Lattice gas on the stretched triangular lattice, with V₁, V₂, V₃, V₄ and V₆

The infinite stretched triangular lattice consists of the integer points (x, y) with x + y even, with metric R² = x² + 5y². Each site has an occupation n = 0 or 1, and H = Σ V nᵢnⱼ, counting each pair once, with couplings labelled by symmetry class.

class | R² | example | pairs per site
1 | 4 | (0,0) to (2,0) | 1
2 | 6 | (0,0) to (1,1) | 2
3 | 14 | (0,0) to (3,1) | 2
4 | 16 | (0,0) to (4,0) | 1
6 | 24 | (0,0) to (2,2) | 2

Bound the least energy per site E₀ at each density θ from 0 to 1/2, for (V₁, V₂, V₃, V₄, V₆) = (20, 4, 8, 7, 5), (3, 1, 1, 1, 1), (8, 2, 1, 2, −1) and (6, 6, 1, 5, −1).

With spatial averages θ = ⟨n⟩ and P = ⟨nᵢnⱼ⟩, the energy per site is E = V₁P₁ + 2V₂P₂ + 2V₃P₃ + V₄P₄ + 2V₆P₆. An inequality that holds in every state of a small cluster can be averaged over all the cluster's symmetry images. That makes it a linear constraint on these moments in any configuration, periodic or not. Below, a, b, c, … are the values on a cluster's sites, in order, and brackets give the classes of their pairs. Coexisting domains of two structures attain the chord between their points (θ, E). Kanamori's method proves a chord to be E₀ by writing E minus the chord as a sum of nonnegative terms.

For (20, 4, 8, 7, 5), E = 20P₁ + 8P₂ + 16P₃ + 7P₄ + 10P₆. A search of periodic cells suggests these structures, with moments (θ, P₁, P₂, P₃, P₄, P₆):
I: the empty lattice; (0, 0, 0, 0, 0, 0); E = 0
II: particles only where x ≡ 0 mod 5 (5-site cell); (1/5, 0, 0, 0, 0, 0); E = 0
III: particles only where x ≡ 0, 1 mod 6 (6-site cell); (1/3, 0, 1/6, 0, 0, 0); E = 4/3
IV: particles only where x ≡ 0, 1 mod 5 (5-site cell); (2/5, 0, 1/5, 0, 1/5, 0); E = 3
V: particles only where x ≡ 0, 1, 2 mod 6 (6-site cell); (1/2, 1/6, 1/3, 0, 1/6, 1/6); E = 53/6

Chord I–II is exact, as E = 20P₁ + 8P₂ + 16P₃ + 7P₄ + 10P₆ ≥ 0.
On the 5-site cluster a (−2,0), b (0,0), c (2,0), d (−1,1), e (1,1) [ab, bc, de in class 1; ad, bd, be, ce in 2; ae, cd in 3; ac in 4], the integer N = a+b+c+d+e has ⟨N⟩ = 5θ and ⟨N²⟩ = 5θ + 6P₁ + 8P₂ + 4P₃ + 2P₄, so (N−1)(N−2) ≥ 0 gives L₁ = 1 − 5θ + 3P₁ + 4P₂ + 2P₃ + P₄ ≥ 0.
Chord II–III is exact, as E − (10θ − 2) = 2L₁ + 14P₁ + 12P₃ + 5P₄ + 10P₆ ≥ 0.
On the straight row a (−2,0), b (0,0), c (2,0) [ab, bc in 1; ac in 4], (a+b+c−1)(a+b+c−2) ≥ 0 gives L₂ = 1 − 3θ + 2P₁ + P₄ ≥ 0.
Chord III–IV is exact, as E − (25θ − 7) = 2L₁ + 5L₂ + 4P₁ + 12P₃ + 10P₆ ≥ 0.
On (0,0), (1,1), (2,2) [ab, bc in 2; ac in 6], (a−b+c)(a−b+c−1) ≥ 0 gives L₃ = θ − 2P₂ + P₆ ≥ 0.
On (1,−1), (0,0), (3,1) [ab in 2; bc in 3; ac in 6], (a+b+c−1)(a+b+c−2) ≥ 0 gives L₄ = 1 − 3θ + P₂ + P₃ + P₆ ≥ 0.
On (−2,0), (0,0), (1,1) [ab in 1; bc in 2; ac in 3], (a+b+c−1)(a+b+c−2) ≥ 0 gives L₅ = 1 − 3θ + P₁ + P₂ + P₃ ≥ 0.
Chord IV–V is exact, as E − ((175/3)θ − 61/3) = 7L₂ + (8/3)L₃ + (22/3)L₄ + 6L₅ + (8/3)P₃ ≥ 0.

So at chemical potential μ the ground state has θ = 1/5 for 0 < μ < 10, θ = 1/3 for 10 < μ < 25 and θ = 2/5 for 25 < μ < 175/3. A linear program at fixed θ also bounds E₀, starting from the range that the one-site moment leaves each term alone (Fréchet's inequalities). The table gives its bound at the θ of II, III, IV and V as larger clusters are admitted, and the worst gap there, relative to the 169/25 by which IV beats a random arrangement with the same θ, which has E = 244/25.

θ | 1/5 | 1/3 | 2/5 | 1/2 | gap
each term alone (Fréchet) | 0 | 0 | 0 | 0 | 131%
plus L on ≤ 3 sites | 0 | 0 | 3 | 53/6 | 20%
plus L on ≤ 5 sites | 0 | 4/3 | 3 | 53/6 | 0

For (3, 1, 1, 1, 1), E = 3P₁ + 2P₂ + 2P₃ + P₄ + 2P₆. The candidates are:
I: θ = 0, E = 0
II: θ = 1/5, E = 0
III: θ = 1/3, E = 1/3
IV: θ = 2/5, E = 3/5
VI: particles only where x ≡ 0, 1 mod 4 (4-site cell); (1/2, 0, 1/4, 1/4, 1/2, 0); E = 3/2

Chord I–II is exact, as E = 3P₁ + 2P₂ + 2P₃ + P₄ + 2P₆ ≥ 0.
Chord II–III is exact, as E − ((5/2)θ − 1/2) = (1/2)L₁ + (3/2)P₁ + P₃ + (1/2)P₄ + 2P₆ ≥ 0.
Chord III–IV is exact, as E − (4θ − 1) = (1/2)L₁ + (1/2)L₂ + (1/2)P₁ + P₃ + 2P₆ ≥ 0.
Chord IV–VI is exact, as E − (9θ − 3) = L₂ + 2L₄ + P₁ ≥ 0.
So θ = 1/5 for 0 < μ < 5/2, θ = 1/3 for 5/2 < μ < 4 and θ = 2/5 for 4 < μ < 9.

For (8, 2, 1, 2, −1), E = 8P₁ + 4P₂ + 2P₃ + 2P₄ − 2P₆. The candidates are:
I: θ = 0, E = 0
VII: particles only where 5x − y ≡ 0 mod 12 (6-site cell); (1/6, 0, 0, 0, 0, 1/12); E = −1/6
VIII: particles only at (0,0), with periods (4,0), (2,2) (4-site cell); (1/4, 0, 0, 0, 1/4, 1/4); E = 0
IX: particles only where x − y ≡ 0 mod 3 (3-site cell); (1/3, 0, 1/6, 0, 0, 1/6); E = 1/3
X: particles only where 9x − y ≡ 0, 4, 8, 14 mod 20 (10-site cell); (2/5, 0, 3/20, 3/20, 1/5, 3/10); E = 7/10
XI: particles only where x − y ≡ 0 mod 4 (2-site cell); (1/2, 0, 1/4, 1/4, 1/2, 1/2); E = 3/2

On (−2,0), (2,0), (0,2) [ab in 4; ac, bc in 6], (a+b−c)(a+b−c−1) ≥ 0 gives L₆ = θ + P₄ − 2P₆ ≥ 0.
Chord I–VII is exact, as E + θ = L₆ + 8P₁ + 4P₂ + 2P₃ + P₄ ≥ 0.
On a (−2,0), b (0,0), c (2,0), d (−1,1), e (1,1), f (3,1), g (0,2), k (2,2), add these lines, whose means follow the arrows:
  g − (b + c + d + e + f + k) → −5θ
  2(ab + bc) + de + ef + gk → 7P₁
  ad + bd + be + ce + cf + eg + ek + fk → 8P₂
  bf + cd + dk + fg → 4P₃
  2ac + df → 3P₄
  bk − cg − 2ag → −2P₆
  ck − bg → 0, in a further class 5, with R² = 20
Over 2⁸ states the least sum is −1, so L₇ = 1 − 5θ + 7P₁ + 8P₂ + 4P₃ + 3P₄ − 2P₆ ≥ 0.
Chord VII–VIII is exact, as E − (2θ − 1/2) = (1/2)L₆ + (1/2)L₇ + (9/2)P₁ ≥ 0.
Chord VIII–IX is exact, as E − (4θ − 1) = L₁ + L₆ + 5P₁ ≥ 0.
On the sites of L₇, add:
  −2(b + c + d + e + f + k) → −12θ
  3bc + 2ab + de + ef + gk → 8P₁
  bd + be + ce + cf + dg + eg + ek + fk → 8P₂
  bf + cd + dk + fg → 4P₃
  2ac + df → 3P₄
  bk − cg − 2ag → −2P₆
  ck − bg → 0, in class 5
Over 2⁸ states the least sum is −3, so L₈ = 3 − 12θ + 8P₁ + 8P₂ + 4P₃ + 3P₄ − 2P₆ ≥ 0.
Chord IX–X is exact, as E − ((11/2)θ − 3/2) = (1/2)L₆ + (1/2)L₈ + 4P₁ ≥ 0.
On the parallelogram a (0,0), b (2,0), c (−1,1), d (1,1) [ab, cd in 1; ac, ad, bd in 2; bc in 3], N = a+b+c+d has ⟨N⟩ = 4θ and ⟨N²⟩ = 4θ + 4P₁ + 6P₂ + 2P₃, so (N−1)(N−2) ≥ 0 gives L₉ = 1 − 4θ + 2P₁ + 3P₂ + P₃ ≥ 0.
On a (0,0), b (1,1), c (3,1), d (0,2) [bc in 1; ab, bd in 2; ac, cd in 3; ad in 5], N = a+b+c+d has ⟨N⟩ = 4θ and ⟨N²⟩ = 4θ + 2P₁ + 4P₂ + 4P₃ + 2P₅, so (N−1)(N−2) ≥ 0 gives 1 − 4θ + P₁ + 2P₂ + 2P₃ + P₅ ≥ 0. On a (−2,0), b (0,0), c (2,0), d (0,2) [ab, bc in 1; ac in 4; bd in 5; ad, cd in 6], N = a+b+c−d has ⟨N⟩ = 2θ and ⟨N²⟩ = 4θ + 4P₁ + 2P₄ − 4P₆ − 2P₅, so N(N−1) ≥ 0 gives θ + 2P₁ + P₄ − 2P₆ − P₅ ≥ 0. Adding these two cancels P₅ and leaves L₁₀ = 1 − 3θ + 3P₁ + 2P₂ + 2P₃ + P₄ − 2P₆ ≥ 0.
Chord X–XI is exact, as E − (8θ − 5/2) = L₂ + (1/2)L₆ + L₉ + (1/2)L₁₀ + (5/2)P₁ ≥ 0.
So θ = 1/6 for −1 < μ < 2, θ = 1/4 for 2 < μ < 4, θ = 1/3 for 4 < μ < 11/2 and θ = 2/5 for 11/2 < μ < 8. At θ = 1/2 the linear program's bound, with Fréchet's inequalities always kept, drops from 3/2 to 5/4 without L₂ and 5/4 without L₉. No other single L matters there.

For (6, 6, 1, 5, −1), E = 6P₁ + 12P₂ + 2P₃ + 5P₄ − 2P₆. The candidates are:
I: θ = 0, E = 0
VII: θ = 1/6, E = −1/6
XII: particles only where 3x − y ≡ 0 mod 8 (4-site cell); (1/4, 0, 0, 1/8, 0, 1/8); E = 0
XIII: particles only where x ≡ 0, 2 mod 5 (5-site cell); (2/5, 1/5, 0, 1/5, 0, 1/5); E = 6/5
XIV: particles only where 3x − y ≡ 0, 2 mod 8 (4-site cell); (1/2, 1/4, 1/8, 3/8, 0, 1/4); E = 13/4

Chord I–VII is exact, as E + θ = L₆ + 6P₁ + 12P₂ + 2P₃ + 4P₄ ≥ 0.
Chord VII–XII is exact, as E − (2θ − 1/2) = (1/2)L₆ + (1/2)L₇ + (5/2)P₁ + 8P₂ + 3P₄ ≥ 0.
On the sites of L₄, (a+b−c)(a+b−c−1) ≥ 0 gives L₁₁ = θ + P₂ − P₃ − P₆ ≥ 0.
Chord XII–XIII is exact, as E − (8θ − 2) = 2L₁ + 2L₁₁ + 2P₂ + 3P₄ ≥ 0.
On the sites of L₅, (b+c−a)(b+c−a−1) ≥ 0 gives L₁₂ = θ − P₁ + P₂ − P₃ ≥ 0.
On the sites of L₁, N = a+b+c+d+e has ⟨N⟩ = 5θ and ⟨N²⟩ = 5θ + 6P₁ + 8P₂ + 4P₃ + 2P₄, so (N−2)(N−3) ≥ 0 gives L₁₃ = 3 − 10θ + 3P₁ + 4P₂ + 2P₃ + P₄ ≥ 0.
Chord XIII–XIV is exact, as E − ((41/2)θ − 7) = (1/6)L₆ + (5/3)L₁₁ + L₁₂ + (7/3)L₁₃ + (5/2)P₄ ≥ 0.
So θ = 1/6 for −1 < μ < 2, θ = 1/4 for 2 < μ < 8 and θ = 2/5 for 8 < μ < 41/2. At θ = 1/2 the linear program's bound drops from 13/4 to 19/6 without L₆, 3 without L₁₂ and 19/8 without L₁₃. No other single L matters there.

The searches whose results were kept took 0.3 s, with candidate clusters and inequalities already listed.